Which orbitals give the best lower bound from a few operators: one C=O bond and two lone pairs of serine

Serine (C₃H₇NO₃, SMILES OCC(N)C(=O)O, with its heavy atoms numbered from the left). Bond lengths in Å: C5–O6 1.20. We keep 8 electrons in 6 delocalized RHF/6-31G orbitals, named by their main parts, and freeze the other 48. Filled in the mean field: 1 = σ(C5–O6), 2 = p(O7) + π(C5–O6), 3 = p(O6), 4 = p(O7) − π(C5–O6). Empty: 5 = π*(C5–O6), 6 = σ*(C5–O6).

Let a_p and b_p remove an up and a down electron from orbital p, and E_pq = a_p†a_q + b_p†b_q. Then H = Σ h_pq E_pq + ½ Σ (pq|rs) (E_pq E_rs − δ_qr E_ps) is defined by these rounded integrals, with h_pq = h_qp and (pq|rs) = (qp|rs) = (rs|pq). Any others are set to zero. That can drop small repulsion integrals, apart from their mean field, which we add to h. With that and the rounding, this H is only a model of the active space. Energies are in millihartree.
h11 = −5238, h22 = −3333, h33 = −4160, h44 = −3617, h55 = −3345, h66 = −3444, h13 = 27, h16 = 458, h23 = 7, h24 = 536, h25 = 95, h34 = 10, h35 = −3, h36 = 30, h45 = −430
(11|11) = 905, (11|22) = 418, (11|33) = 661, (11|44) = 516, (11|55) = 569, (11|66) = 770, (22|22) = 490, (22|33) = 351, (22|44) = 440, (22|55) = 428, (22|66) = 412, (33|33) = 736, (33|44) = 488, (33|55) = 466, (33|66) = 598, (44|44) = 487, (44|55) = 444, (44|66) = 483, (55|55) = 552, (55|66) = 560, (66|66) = 714
(12|12) = 28, (13|13) = 71, (14|14) = 48, (15|15) = 27, (16|16) = 177, (23|23) = 8, (24|24) = 180, (25|25) = 84, (26|26) = 15, (34|34) = 21, (35|35) = 12, (36|36) = 31, (45|45) = 114, (46|46) = 20, (56|56) = 43
(11|13) = 2, (11|16) = −91, (11|23) = −2, (11|24) = −164, (11|25) = 14, (11|34) = −2, (11|36) = −3, (11|45) = 87, (22|13) = −11, (22|16) = 14, (22|24) = 85, (22|25) = −19, (22|36) = −5, (22|45) = −48, (33|13) = 2, (33|16) = −153, (33|23) = −2, (33|24) = −159, (33|25) = −53, (33|34) = −3, (33|35) = 2, (33|36) = −5, (33|45) = 149, (44|13) = −4, (44|16) = −66, (44|24) = −22, (44|25) = −55, (44|36) = −5, (44|45) = 51, (55|16) = 14, (55|24) = −73, (55|25) = 50, (55|45) = 10, (66|13) = 3, (66|16) = −58, (66|24) = −132, (66|25) = 25, (66|34) = −2, (66|36) = −2, (66|45) = 64
(12|14) = −36, (12|15) = 2, (12|26) = 4, (12|46) = 6, (12|56) = 31, (13|24) = −9, (13|25) = 3, (13|36) = −33, (13|45) = 2, (14|15) = 6, (14|26) = 2, (14|46) = −14, (14|56) = −37, (15|26) = 19, (15|46) = −21, (15|56) = 9, (16|24) = 54, (16|25) = 74, (16|36) = 3, (16|45) = −99, (23|24) = 2, (23|34) = −12, (23|35) = −8, (24|25) = −25, (24|34) = 2, (24|36) = −2, (24|45) = −105, (25|36) = 2, (25|45) = −46, (26|46) = −15, (26|56) = 8, (34|35) = 14, (34|45) = −2, (46|56) = 3

E₀ is the lowest energy of this finite-basis H for 8 electrons with total spin 0. ⟨H⟩ is linear in the moments γ_pq = ⟨E_pq⟩ and Γ(pq|rs) = ⟨E_pq E_rs⟩ − δ_qr γ_ps, the spin-free one- and two-electron reduced density matrices (RDMs). As H is real, we can take the state to be real, with γ_pq = γ_qp and Γ(pq|rs) = Γ(rs|pq) = Γ(qp|sr). Minimizing ⟨H⟩ over all values of the moments that meet a chosen set of necessary conditions is a semidefinite program, and gives a lower bound (the variational 2-RDM method, or bootstrap).

Our operators are the excitations E_pq, the triplet excitations M_pq = √6 b_p†a_q, the singlet pairs S_pq = b_q a_p + b_p a_q, the triplet pairs T_pq = √6 a_q a_p, the hole pairs S† and T†, and c_p = √2 a_p and c†. The square roots only clear fractions. Averaging a state over all directions of its spin leaves γ and Γ unchanged, so we always do so, for trial states too. Then γ and Γ determine the averages of our operators' products. Normal ordering gives
⟨E_pq†E_rs⟩ = δ_pr γ_qs + Γ(qp|rs)
⟨M_pq†M_rs⟩ = 3δ_pr γ_qs − Γ(qp|rs) − 2Γ(qs|rp)
⟨S_pq†S_rs⟩ = Γ(pr|qs) + Γ(ps|qr)
⟨c_p†c_q⟩ = γ_pq
For holes, replace γ_pq by 2δ_pq − γ_pq, and add 2δ_pq w_rs + 2δ_rs w_pq − δ_ps w_rq − δ_rq w_ps to each Γ(pq|rs), where w = δ − γ.

The N-representability conditions that we impose are:
- Sum rules, two for the number of electrons and one for the total spin: Σ γ_pp = 8, Σ_r Γ(pq|rr) = 7γ_pq and Σ_r Γ(pr|rq) = −2γ_pq.
- Box bounds: 0 ≤ γ_pp ≤ 2, 0 ≤ Γ(pp|qq) ≤ 4, and any other γ is within ±1 and Γ within ±2.
- ⟨A†A⟩ ≥ 0 for each single operator A above.
- The square O†O has ⟨O†O⟩ ≥ 0 for every real combination O of the operators in a chosen basis, so that their moment matrix ⟨A†B⟩ is positive semidefinite. It has a block for each type of operator, and the constant 1 counts as type E. Complete blocks give the P (S, T), Q (S†, T†) and G (E, M) conditions.

This H is small enough to diagonalize, so we do that first. To make a trial state, we take the main kets of the exact lowest state, and optimize and round their amplitudes. This trial state, which we don't normalize, gives an upper bound. In its kets, pq creates the singlet pair a_p†b_q† + a_q†b_p†, and pp creates a_p†b_p†.
ψ = 500|11 22 33 44⟩ − 57|11 22 33 55⟩ − 31|11 33 44 55⟩ − 26|11 24 33 55⟩ − 25|22 33 44 66⟩ − 19|11 22 33 45⟩ + 13|16 22 33 45⟩ + 11|11 25 33 44⟩ − 9|16 25 33 44⟩ − 8|14 22 33 56⟩ − 7|11 22 44 66⟩ + 6|12 33 44 56⟩ − 5|11 22 33 66⟩ − 5|22 33 44 55⟩ + 4|16 22 33 55⟩ + 4|22 33 55 66⟩ − 3|11 24 33 66⟩ + 2|16 24 33 55⟩ + 2|24 33 55 66⟩
Its energy is U ≈ −19347.083, and its correlation energy, counted from its first ket, is 53. The orbitals hold 1.99, 1.98, 2.00, 1.96, 0.06 and 0.01 electrons. By the gap we mean U minus the lower bound, and by a gain or loss a rise or fall of the lower bound. We also solve with complete blocks beforehand, and use that bound and E₀ to judge our progress and decide when to stop.

We start with an empty basis. The bound is then −31766.

A complete block is the same condition in any orbitals, but a few operators are not, and nor are the box bounds. We add up to 28 operators in these orbitals, and then start again in atom-centred orbitals that span the same space. To set that budget, we made a first run in each set of orbitals, not shown here. Each could go past 16 operators while its gap was still large, but had to stop once it had 28 or more. They added 28 and 28 respectively, and both were cut off with their gaps still large. We took the smallest number, but at least 16. At each step we look for single operators or small groups that would rule out the current minimizer, and shortlist them, mainly by cheap estimates that use ψ. We try each candidate by solving again, and keep the one that raises the bound most per operator. Those that we show or work through are picked afterwards: the winner, and a sample that favours large gains and violations. Choices are made before rounding, and ties or very near ties are broken arbitrarily. Gains, losses and computed bounds follow from the rounded gaps, so a very small gain or loss shows as zero. Moments, matrix entries, weights and other diagnostics are each rounded from unrounded values, so they can disagree in the last digits, or show as zero when small. Numbers are computed in floating point unless they are called proved. Proved bounds are rounded outwards, and the windows between them come from the printed numbers. By the minimizer we mean the optimal moments, taken near their analytic centre if they aren't unique.

Step 1. The gap is 12419. We try 14 candidates, and show 7.
The off-diagonal moments that lower the minimizer's energy most, relative to ψ, are Γ(11|24) = 2 (0.04 in ψ; coefficient −328 in ⟨H⟩, counting every term with this moment), Γ(24|33) = 2 (0.05 in ψ; coefficient −318 in ⟨H⟩), Γ(16|33) = 2 (−0.02 in ψ; coefficient −306 in ⟨H⟩) and Γ(33|45) = −2 (−0.12 in ψ; coefficient 298 in ⟨H⟩).
Gains from some candidates: M16, M42 and M44 → 406; M22 and M24 → 844; M22 and M42 → 724; M32, M33 and M43 → 61; M33 and M35 → 12; S15 and S46 → 296; S22† and S24† → 844.
A larger group can help where its members can't. So when progress is slow, we may also add many of a block's operators at once, and repeatedly drop those that the certificate needs least. Of the groups along the way that are small enough for one step (never over 14) and keep over 15% of the gain that the pruning starts with, we take the one that gains most per operator. Blocks that are hardly violated or lack fewer than four operators are left out. A dash means that the operators added gain too little to be worth pruning, or that pruning left no such group.
block | lowest eigenvalue if complete | missing operators | gain from all | group left by pruning | its gain | per operator
E | −23 | 37 | 12369 | 1, E16, E22, E24, E25, E42, E44, E54, E55, E61 | 7242 | 724
M | −37 | 36 | 11749 | M22, M24, M25, M44 | 2233 | 558
S | −21 | 21 | 6713 | S22, S24, S25, S44, S55 | 2142 | 428
S† | −22 | 21 | 8217 | S22†, S24†, S25†, S44†, S45†, S55† | 4067 | 678
T | −8.3 | 15 | 142 | – | – | –
T† | −7.8 | 15 | 310 | – | – | –
c | −0.46 | 6 | 6 | – | – | –
c† | −1.0 | 6 | 38 | – | – | –
We keep the constant, E16, E22, E24, E25, E42, E44, E54, E55 and E61.

The dual solution is a certificate: it writes ⟨H⟩ as the bound plus nonnegative terms, such as weighted squares. A term's slack is its value in ψ, so the slacks add up to the gap and show where the bound, or ψ, falls short. In a tight certificate, an operator's square can therefore have a large weight only if the operator nearly annihilates ψ. A certificate's split into squares isn't unique, so squares that we quote in different places can come from different splits.

Step 2. The gap is 5177. We try 21 candidates, and show 9.
(a) The minimizer has Γ(13|36) = 2 (0.01 in ψ; coefficient −66 in ⟨H⟩), Γ(16|33) = 2 (−0.02 in ψ; coefficient −306 in ⟨H⟩), γ33 = 2, γ66 = 0.00, Γ(11|66) = 0.00, Γ(16|61) = 0.00 and Γ(33|33) = 2. For O = M16 + M33,
⟨O†O⟩ = [3γ66 − 2Γ(11|66) − Γ(16|61)] + [3γ33 − 3Γ(33|33)] − 2[2Γ(13|36) + Γ(16|33)] = 0.00 + 0.00 − 12.00 = −12.00, against less than 0.1 in ψ.
Adding M16 and M33 would constrain Γ(16|33) and Γ(13|36), whose box-bound terms have slack 234 + 147 = 381. They gain 230.
(b) The minimizer has Γ(33|45) = −2 (−0.12 in ψ; coefficient 298 in ⟨H⟩) and Γ(16|33) = 2 (−0.02 in ψ; coefficient −306 in ⟨H⟩). For A = E33, B = E54, C = E22 and D = E61,
⟨A†A⟩ = γ33 + Γ(33|33) = 4
⟨A†B⟩ = Γ(33|45) = −2, ⟨B†B⟩ = γ44 + Γ(45|54) = 1.95
⟨A†C⟩ = Γ(22|33) = 3.94, ⟨B†C⟩ = Γ(22|45) = 1.02, ⟨C†C⟩ = γ22 + Γ(22|22) = 3.91
⟨A†D⟩ = Γ(16|33) = 2, ⟨B†D⟩ = Γ(16|54) = 1.72, ⟨C†D⟩ = Γ(16|22) = 0.08, ⟨D†D⟩ = γ11 + Γ(16|61) = 2
So O = A + 0.9B − 0.8C − 0.8D has ⟨O†O⟩ = −7.6, against 3.0 in ψ.
Adding E33 would constrain Γ(25|33), Γ(16|33) and Γ(33|45), whose box-bound terms have slack 259 + 234 + 210 = 703. It gains 761.
(c) The minimizer has Γ(13|42) = 2 (0.00 in ψ; coefficient −18 in ⟨H⟩), γ11 = 2.00, γ22 = 1.97, Γ(13|31) = −2.00 and Γ(24|42) = −1.94. For O = E31 − E42,
⟨O†O⟩ = [γ11 + Γ(13|31)] + [γ22 + Γ(24|42)] − 2Γ(13|42) = 0.00 + 0.03 − 4.00 = −3.97, against 0.04 in ψ.
Adding E31 would constrain Γ(13|24), Γ(13|42), Γ(13|22), Γ(13|25) and 2 more, whose box-bound terms have slack 36 + 36 + 32 + 12 + 20 = 136. It gains 200.
Gains from other candidates: E13 → 200; E45 → 631; E63 → 62; E66 → 422; S13 and S36 → 301; S13† and S36† → 306.
We keep E33, which counts the electrons in p(O6).

Step 3. The gap is 4416. We try 20 candidates, and show 13.
Terms with most slack, taking at most one from each block: the square of E22 − 0.98 E54 + 0.95 E24 − 1.01 + … with weight 119 has 370; 114(2 + Γ(45|45)) has 203.
(a) The minimizer has Γ(25|54) = 2 (−0.03 in ψ; coefficient −92 in ⟨H⟩), γ55 = 0.12, Γ(25|52) = 0.02 and Γ(45|54) = −0.10. For O = E25 − E45,
⟨O†O⟩ = [γ55 + Γ(25|52)] + [γ55 + Γ(45|54)] − 2Γ(25|54) = 0.14 + 0.02 − 4.00 = −3.84, against 0.12 in ψ.
Adding E45 would constrain Γ(45|45) and Γ(25|54), whose box-bound terms have slack 203 + 126 = 329. It gains 681.
(b) The minimizer has Γ(13|33) = −2 (0.00 in ψ; coefficient 4 in ⟨H⟩), Γ(13|44) = 2 (0.00 in ψ; coefficient −8 in ⟨H⟩), γ33 = 1.98, γ44 = 1.98, Γ(13|31) = −1.97, Γ(33|33) = 1.98, Γ(33|44) = 3.92 and Γ(44|44) = 1.97. For O = E13 + 0.7 E33 − 0.7 E44,
⟨O†O⟩ = [γ33 + Γ(13|31)] + 0.49[γ33 + Γ(33|33)] + 0.49[γ44 + Γ(44|44)] + 1.4Γ(13|33) − 1.4Γ(13|44) − 0.98Γ(33|44) = 0.01 + 1.94 + 1.94 − 2.80 − 2.80 − 3.84 = −5.55, against 0.05 in ψ.
Adding E13 would constrain Γ(13|24), Γ(13|42), Γ(13|22), Γ(13|52) and 3 more, whose box-bound terms have slack 36 + 36 + 32 + 12 + 28 = 144. It gains 199.
(c) The minimizer has Γ(15|64) = 2 (0.00 in ψ; coefficient −42 in ⟨H⟩) and Γ(14|65) = 2 (0.00 in ψ; coefficient −74 in ⟨H⟩). For A = S16† and B = S45†,
⟨A†A⟩ = 2 − γ11 − γ66 + Γ(11|66) + Γ(16|61) = 0.01
⟨A†B⟩ = Γ(14|65) + Γ(15|64) = 4, ⟨B†B⟩ = 2 − γ44 − γ55 + Γ(44|55) + Γ(45|54) = 0
So O = A − B has ⟨O†O⟩ = −8.0, against 0.02 in ψ.
Adding S16† and S45† would constrain Γ(14|65) and Γ(15|64), whose box-bound terms have slack 148 + 84 = 232. They gain 168.
Gains from other candidates: E23 → 31; E31 → 198; E32 → 31; E34 → 50; E35 → 13; E53 → 11; E63 → 69; M15 and M46 → 221; S15 and S46 → 243; S15† and S46† → 245.
We keep E45, which moves an electron from π*(C5–O6) to p(O7) − π(C5–O6). Since E45 puts an electron into the nearly full p(O7) − π(C5–O6), it nearly annihilates ψ, and its square averages to only 0.045 there. The new certificate has E45 in the square of E45 − 0.47 E22 − 0.41 E16 + 0.52 + …, with weight 192, and its cross terms with E45 supply −156 of the coefficient −198 of Γ(16|54) in ⟨H⟩.

In tables, O combines the new operators, and perhaps some already in the basis, so that its square has a negative average at the minimizer.

Step 4. The gap is 3735. We try 19 candidates, and show 8.
Off the diagonal, the energy is lowered most by Γ(11|24) = 1.83 (0.04 in ψ; coefficient −328 in ⟨H⟩), Γ(11|16) = 2 (−0.01 in ψ; coefficient −182 in ⟨H⟩), Γ(11|45) = −2 (−0.12 in ψ; coefficient 174 in ⟨H⟩) and Γ(25|25) = −2 (−0.12 in ψ; coefficient 84 in ⟨H⟩).
add | O | ⟨O†O⟩ | in ψ | gain
E11 | E11 − 0.9 E16 − 0.9 E42 − 0.7 E33 | −6.7 | 0.40 | 388
E31 | E31 + 0.7 E33 − 0.7 E44 | −6.4 | 0.03 | 208
E34 | E34 − 0.7 E33 + 0.7 E44 | −5.6 | 0.03 | 60
E43 | E43 − E45 | −5.8 | 0.08 | 66
E53 | E55 − 0.7 E53 | −2.8 | 1.1 | 12
E66 | E66 + 0.7 E16 + 0.7 E42 | −5.5 | 0.05 | 388
M15, M46 | M15 + M46 | −12 | <0.1 | 222
S16, S45 | S16 − S45 | −7.8 | 0.04 | 166
We keep E11, which counts the electrons in σ(C5–O6).

Steps 5 to 16, showing only what we keep:
step | gap | add | O | ⟨O†O⟩ | in ψ | gain
5 | 3347 | E31 | E31 + 0.7 E33 − 0.7 E44 | −6.4 | 0.03 | 211
6 | 3136 | E36 | E36 + 0.7 E11 − 0.7 E33 | −5.6 | 0.01 | 236
7 | 2900 | E13 | E13 − E36 | −4.0 | 0.01 | 286
8 | 2614 | E52 | E36 + 0.6 E52 | −1.7 | 0.70 | 202
9 | 2412 | E14, E21, E56, E65 | E14 − E21 − E56 − E65 | −24 | <0.1 | 766
10 | 1646 | E41 | E14 + E41 | −3.9 | 0.06 | 183
11 | 1463 | E46 | E46 − E56 | −4.0 | 0.02 | 179
12 | 1284 | E15 | E15 − E46 | −4.0 | <0.01 | 202
13 | 1082 | E62 | E46 − E56 − E62 | −6.1 | 2.0 | 209
14 | 873 | E51 | E15 − E46 + E51 | −6.1 | 1.9 | 198
15 | 675 | E26 | E26 − E46 | −4.0 | <0.01 | 105
16 | 570 | E12 | E12 + E46 | −4.0 | 0.01 | 92

With 28 operators added, the bound is −19825 and the gap is 478.

The sum-of-squares certificate for the conditions that we chose, rounded to rational numbers and verified in exact arithmetic, proves E₀ ≥ −19825. These are some of its main squares:
weight | operator | slack
673 | E16 + 0.13 E61 − 0.13 E45 + 0.17 + … | 9
257 | E56 − 0.13 E14 − 0.12 E41 + 0.11 E21 + … | 2
232 | E46 − 0.09 E51 − 0.09 E15 − 0.07 E14 + … | 6
Since E16 puts an electron into the nearly full σ(C5–O6), it nearly annihilates ψ, and its square averages to only 0.019 there.

With the trial state, we have proved −19825 ≤ E₀ ≤ −19347, a window of 478, or 9.0 times ψ's correlation energy. Our earlier diagonalization gave E₀ ≈ −19347.5, so the lower bound is off by 477.5 and the upper by 0.5.

Now take atom-centred orbitals. In terms of the first set of orbitals χ, they are:
1 = sp(C5→O6) ≈ 0.64χ1 + 0.77χ6
2 = sp(O6→C5) ≈ 0.77χ1 − 0.64χ6
3 = p(O7) ≈ 0.74χ2 + 0.62χ4 − 0.26χ5
4 = p(C5) ≈ 0.52χ2 − 0.28χ4 + 0.81χ5
5 = p(O6) ≈ 0.42χ2 − 0.74χ4 − 0.53χ5
6 = p′(O6) ≈ χ3
The integrals are rounded afresh, so E₀ may change a little:
h11 = −3726, h22 = −4957, h33 = −2853, h44 = −3244, h55 = −4203, h66 = −4161, h12 = −799, h14 = 1, h16 = 39, h26 = 8, h34 = −92, h35 = −20, h45 = −123
(11|11) = 804, (11|22) = 612, (11|33) = 327, (11|44) = 641, (11|55) = 469, (11|66) = 473, (22|22) = 1131, (22|33) = 253, (22|44) = 448, (22|55) = 820, (22|66) = 786, (33|33) = 793, (33|44) = 345, (33|55) = 226, (33|66) = 237, (44|44) = 661, (44|55) = 373, (44|66) = 372, (55|55) = 812, (55|66) = 696, (66|66) = 737
(12|12) = 19, (14|14) = 79, (15|15) = 7, (16|16) = 15, (24|24) = 2, (25|25) = 91, (26|26) = 87, (34|34) = 4, (45|45) = 5, (46|46) = 2, (56|56) = 38
(11|12) = 46, (11|34) = −12, (11|35) = 2, (22|12) = 20, (22|16) = −2, (22|26) = 5, (22|34) = −8, (22|35) = 8, (22|45) = −9, (33|16) = −16, (33|26) = −9, (33|34) = −9, (33|35) = 8, (33|45) = −6, (44|12) = 18, (44|34) = −7, (44|45) = −8, (55|16) = −2, (55|26) = 3, (55|34) = −6, (55|35) = 7, (55|45) = −15, (66|12) = 3, (66|16) = −2, (66|26) = 4, (66|34) = −5, (66|35) = 6, (66|45) = −11
(12|45) = 6, (13|14) = −5, (13|25) = −2, (14|15) = 12, (14|24) = 5, (14|25) = 24, (14|46) = −2, (15|24) = 3, (15|25) = 8, (16|26) = 13, (16|34) = −2, (24|25) = 3

As before, we first diagonalize H, solve with complete blocks, and make a trial state:
ψ = 100|22 33 45 66⟩ + 98|12 33 55 66⟩ + 94|22 33 55 66⟩ + 86|12 33 45 66⟩ + 81|11 33 55 66⟩ + 54|11 33 45 66⟩ + 49|22 33 44 66⟩ + 33|12 34 55 66⟩ + 33|22 34 55 66⟩ + 32|12 33 44 66⟩ − 32|22 35 44 66⟩ + 26|11 34 55 66⟩ − 26|12 35 44 66⟩ + 17|11 33 44 66⟩ − 16|11 35 44 66⟩ + 6|12 44 55 66⟩ + 6|14 25 33 66⟩ + 6|22 44 55 66⟩ − 4|11 22 33 66⟩ + 4|11 44 55 66⟩ − 3|11 22 33 55⟩ − 3|33 44 55 66⟩ − 2|11 22 33 45⟩
Its energy is U ≈ −19351.190, and its correlation energy, counted from the determinant of its most occupied natural orbitals, is 54. The orbitals hold 0.80, 1.20, 1.87, 0.77, 1.36 and 2.00 electrons.

With the same starting basis, the bound is −22162.

Step 1. The gap is 2811. We try 12 candidates, and show 4.
Terms with most slack: 91(2 + Γ(25|25)) has 181; 87(2 + Γ(26|26)) has 173; 79(2 + Γ(14|14)) has 157.
Off the diagonal, the energy is lowered most by Γ(11|12) = −2 (0.38 in ψ; coefficient 92 in ⟨H⟩), Γ(25|25) = −2 (−0.01 in ψ; coefficient 91 in ⟨H⟩) and Γ(26|26) = −2 (−0.01 in ψ; coefficient 87 in ⟨H⟩).
Gains from some candidates: M25 and M52 → 148; M32 and M36 → 38; S11† and S44† → 158; S22† and S55† → 182.
We again try pruning whole blocks.
block | lowest eigenvalue if complete | missing operators | gain from all | group left by pruning | its gain | per operator
E | −15 | 37 | 2745 | 1, E11, E12, E21, E22, E25, E26, E33, E34, E44, E45, E52, E54, E62 | 1610 | 115
M | −18 | 36 | 2661 | M11, M12, M15, M21, M22, M23, M24, M25, M32, M42, M52 | 1030 | 94
S | −19 | 21 | 1377 | S11, S12, S22, S44, S45, S55, S66 | 934 | 133
S† | −20 | 21 | 2113 | S11†, S12†, S13†, S14†, S15†, S16†, S22†, S23†, S24†, S25†, S26†, S44†, S55† | 1099 | 85
T | −7.9 | 15 | 402 | T14, T15, T16, T24, T25, T26, T46, T56 | 224 | 28
T† | −8.7 | 15 | 778 | T13†, T14†, T15†, T16†, T23†, T24†, T25†, T26†, T34†, T35†, T36†, T45†, T46†, T56† | 776 | 55
c | −0.91 | 6 | 79 | – | – | –
c† | −1.6 | 6 | 377 | c1†, c2†, c3†, c4†, c5†, c6† | 377 | 63
We keep S11, S12, S22, S44, S45, S55 and S66.

Step 2, showing only what we keep:
step | gap | add | O | ⟨O†O⟩ | in ψ | gain
2 | 1877 | c3†, c4† | c3† + 0.6 c4† | −0.84 | 0.10 | 192

Step 3. The gap is 1685. We try 34 candidates, and show 4.
Off the diagonal, the energy is lowered most by Γ(14|25) = −2 (0.01 in ψ; coefficient 48 in ⟨H⟩), γ16 = −1 (0.00 in ψ; coefficient 78 in ⟨H⟩) and Γ(26|26) = −0.88 (−0.01 in ψ; coefficient 87 in ⟨H⟩).
Gains from some candidates: M21 and M54 → 92; S16 → 31; S26 → 38; c1†, c2† and c6† → 177.
We again try pruning whole blocks.
block | lowest eigenvalue if complete | missing operators | gain from all | group left by pruning | its gain | per operator
E | −12 | 37 | 1653 | 1, E11, E12, E14, E21, E22, E24, E33, E41, E42, E44, E45, E52, E54 | 920 | 66
M | −19 | 36 | 1535 | M11, M12, M13, M14, M15, M16, M21, M23, M24, M25, M26, M45, M54, M55 | 599 | 43
S | −10 | 14 | 377 | S13, S14, S15, S16, S23, S24, S25, S26, S33, S34, S35, S46, S56 | 372 | 29
S† | −10 | 21 | 1055 | S11†, S12†, S13†, S14†, S15†, S16†, S22†, S23†, S24†, S25†, S26† | 538 | 49
T | −6.9 | 15 | 274 | T12, T14, T15, T16, T24, T25, T26, T45, T46, T56 | 211 | 21
T† | −8.1 | 15 | 629 | T13†, T14†, T15†, T16†, T23†, T24†, T25†, T26† | 401 | 50
c | −0.68 | 6 | 18 | – | – | –
c† | −1.5 | 4 | 207 | c1†, c2† | 112 | 56
We keep the constant, E11, E12, E14, E21, E22, E24, E33, E41, E42, E44, E45, E52 and E54.

Step 4, showing only what we keep:
step | gap | add | O | ⟨O†O⟩ | in ψ | gain
4 | 765 | E61 | E61 + 0.8 E44 − 0.5 E33 | −4.8 | 0.43 | 121

Step 5. The gap is 644. We try 30 candidates.
Slack in each block or other part of the certificate, leaving out any that rounds to zero: box bounds 424, single operators 16, E 34, S 168, c† 2.
Off the diagonal, the energy is lowered most by Γ(26|26) = −1.23 (−0.01 in ψ; coefficient 87 in ⟨H⟩), Γ(25|25) = −0.69 (−0.01 in ψ; coefficient 91 in ⟨H⟩) and Γ(11|34) = 2 (0.33 in ψ; coefficient −24 in ⟨H⟩).
As a check, we then solve for each operator not yet in block E, with these gains: E13 → 44; E15 → 41; E16 → 21; E23 → 2; E25 → 20; E26 → 122; E31 → 46; E32 → 3; E34 → 47; E35 → 63; E36 → 0; E43 → 40; E46 → 13; E51 → 72; E53 → 45; E55 → 15; E56 → 4; E62 → 123; E63 → 0; E64 → 31; E65 → 0; E66 → 15.
And for each not yet in block S: S13 → 0; S14 → 0; S15 → 0; S16 → 9; S23 → 0; S24 → 0; S25 → 0; S26 → 40; S33 → 6; S34 → 23; S35 → 14; S36 → 0; S46 → 0; S56 → 0.
And for each not yet in block c†: c1† → 0; c2† → 0; c5† → 12; c6† → 0.
The best of these is also the best of our candidates. We keep E62, which moves an electron from sp(O6→C5) to p′(O6).

Step 6. The gap is 521. We try 31 candidates, and show 9.
Terms with most slack: the square of S22 + 0.54 S66 + 0.48 S55 + 0.28 S12 + … with weight 41 has 162; 24(2 + Γ(14|51)) has 40.
(a) The minimizer has Γ(14|51) = −2 (−0.34 in ψ; coefficient 24 in ⟨H⟩), γ11 = 0.74, Γ(14|41) = −0.34 and Γ(15|51) = −0.50. For O = E41 + E51,
⟨O†O⟩ = [γ11 + Γ(14|41)] + [γ11 + Γ(15|51)] + 2Γ(14|51) = 0.40 + 0.24 − 4.00 = −3.36, against 0.08 in ψ.
Adding E51 would constrain Γ(14|51), Γ(15|52) and Γ(15|42), whose box-bound terms have slack 40 + 22 + 10 = 72. It gains 72.
(b) The minimizer has Γ(34|55) = −2 (0.62 in ψ; coefficient −12 in ⟨H⟩), Γ(35|54) = −1.93 (−0.55 in ψ; coefficient 0 in ⟨H⟩), Γ(33|55) = 2.52, Γ(35|53) = −1.06, Γ(44|55) = 0.90 and Γ(45|54) = 0.38. For O = S35 + S45,
⟨O†O⟩ = [Γ(33|55) + Γ(35|53)] + [Γ(44|55) + Γ(45|54)] + 2[Γ(34|55) + Γ(35|54)] = 1.46 + 1.28 − 7.86 = −5.12, against 2.6 in ψ.
Adding S35 would constrain Γ(35|55), Γ(13|25) and Γ(34|55), whose box-bound terms have slack 15 + 8 + 5 = 28. It gains 13.
(c) The minimizer has Γ(23|42) = −1.93 (−0.23 in ψ; coefficient 0 in ⟨H⟩), γ33 = 1.85, γ34 = 0.42, γ44 = 0.83, Γ(23|32) = −1.18 and Γ(24|42) = −0.48. For O = E24 + 0.9 E23,
⟨O†O⟩ = [γ44 + Γ(24|42)] + 0.81[γ33 + Γ(23|32)] + 1.8[γ34 + Γ(23|42)] = 0.35 + 0.54 − 2.72 = −1.83, against 1.2 in ψ.
Adding E23 gains 1.
Gains from other candidates: E26 → 65; E66 → 19; M11 and M54 → 32; S34 → 22; S14† and S15† → 40; T14 and T15 → 33.
We keep E51, which moves an electron from sp(C5→O6) to p(O6). The operator E51 + 0.7 E41 puts an electron into the bonding combination of p(O6) and p(C5), φ5 + 0.7φ4 (where φ_p is orbital p), which already holds 1.95 electrons. So its square averages to only 0.027 in ψ, against 0.26 for E51 alone. The new certificate has E51 in the square of E51 + 0.93 E41 + 0.62 E52 + 0.47 E14 + …, with weight 13, and its cross terms with E51 supply all of the coefficient 24 of Γ(14|51) in ⟨H⟩.

Step 7. The gap is 449. We try 31 candidates, and show 7.
Slack by part: box bounds 232, single operators 17, E 34, S 165, c† 1.
Off the diagonal, the energy is lowered most by Γ(26|26) = −1.21 (−0.01 in ψ; coefficient 87 in ⟨H⟩), Γ(25|25) = −0.68 (−0.01 in ψ; coefficient 91 in ⟨H⟩) and Γ(11|34) = 2 (0.33 in ψ; coefficient −24 in ⟨H⟩).
add | O | ⟨O†O⟩ | in ψ | gain
E26 | E62 + 0.7 E26 | −1.3 | 0.38 | 64
E35 | E35 − 0.8 E44 + 0.6 E33 | −5.5 | 0.71 | 63
E53 | E53 − 0.8 E44 + 0.7 E22 | −4.8 | 1.2 | 44
M31, M41 | M31 + 0.9 M41 | −9.3 | 0.56 | 31
S16 | S44 − 0.9 S16 | −6.3 | 1.0 | 7
S34 | S11 − S34 | −6.7 | 1.3 | 22
S22†, S66† | S66† + 0.9 S22† | −3.9 | 0.41 | 52
We keep E26, which moves an electron from p′(O6) to sp(O6→C5). The new certificate has E26 in the square of E62 + 0.48 E61 + 0.38 E26 + 0.29 + …, with weight 69, and its cross terms with E26 supply 52 of the coefficient 87 of Γ(26|26) in ⟨H⟩.

Step 8. The gap is 385. We try 24 candidates, and show 9.
(a) The minimizer has Γ(35|44) = 2 (−0.35 in ψ; coefficient 0 in ⟨H⟩) and Γ(33|35) = −2 (−0.26 in ψ; coefficient 16 in ⟨H⟩). For A = E35, B = E44 and C = E33,
⟨A†A⟩ = γ55 + Γ(35|53) = 0.28
⟨A†B⟩ = Γ(35|44) = 2, ⟨B†B⟩ = γ44 + Γ(44|44) = 0.92
⟨A†C⟩ = γ35 + Γ(33|35) = −2.57, ⟨B†C⟩ = Γ(33|44) = 1.34, ⟨C†C⟩ = γ33 + Γ(33|33) = 3.53
So O = A − 0.8B + 0.6C has ⟨O†O⟩ = −5.4, against 0.71 in ψ.
Adding E35 would constrain Γ(33|35), Γ(22|35), Γ(35|44) and Γ(11|35), whose box-bound terms have slack 18 + 17 + 13 + 4 = 52. It gains 63.
(b) The minimizer has γ35 = −0.57 (−0.27 in ψ; coefficient −40 in ⟨H⟩), γ33 = 1.84 and γ55 = 1.48. For O = c3† − 0.7 c5†,
⟨O†O⟩ = [2 − γ33] + 0.49[2 − γ55] + 1.4γ35 = 0.16 + 0.25 − 0.80 = −0.39, against 0.065 in ψ.
Adding c5† gains 12.
Gains from other candidates: E23 → 1; E25 → 38; E31 → 46; S26 → 2; S33 → 6; S34 → 21; S35 → 12.
We keep E35, which moves an electron from p(O6) to p(O7).

With 28 operators added, the bound is −19673 and the gap is 322.

The sum-of-squares certificate for the conditions that we chose, rounded to rational numbers and verified in exact arithmetic, proves E₀ ≥ −19673. These are some of its main squares:
weight | operator | slack
358 | E44 + 0.83 E33 + 0.64 E11 − 2.9 + … | 8
236 | E21 + 0.54 E11 − 0.42 E22 − 0.87 + … | 6
144 | E41 − 0.64 E42 + 0.35 E14 + 0.31 E24 + … | 1
The operator E21 − 0.8 E22 takes an electron from the antibonding combination of sp(C5→O6) and sp(O6→C5), φ1 − 0.8φ2, which holds only 0.014 electrons. So its square averages to only 0.035 in ψ, against 1.3 for E21 alone.

With the trial state, we have proved −19673 ≤ E₀ ≤ −19351, a window of 322, or 6.0 times ψ's correlation energy. Our earlier diagonalization gave E₀ ≈ −19352, so the lower bound is off by 321 and the upper by 1.

Each set of orbitals has its own trial state, and complete blocks would leave them gaps of 1.715 and 1.754. So to compare them, we give how far each gap is above that:
operators added, at most | delocalized orbitals | atom-centred orbitals
0 | 12417 | 2809
6 | 12417 | 2809
11 | 4414 | 1683
17 | 2410 | 1683
22 | 1461 | 1683
28 | 476 | 320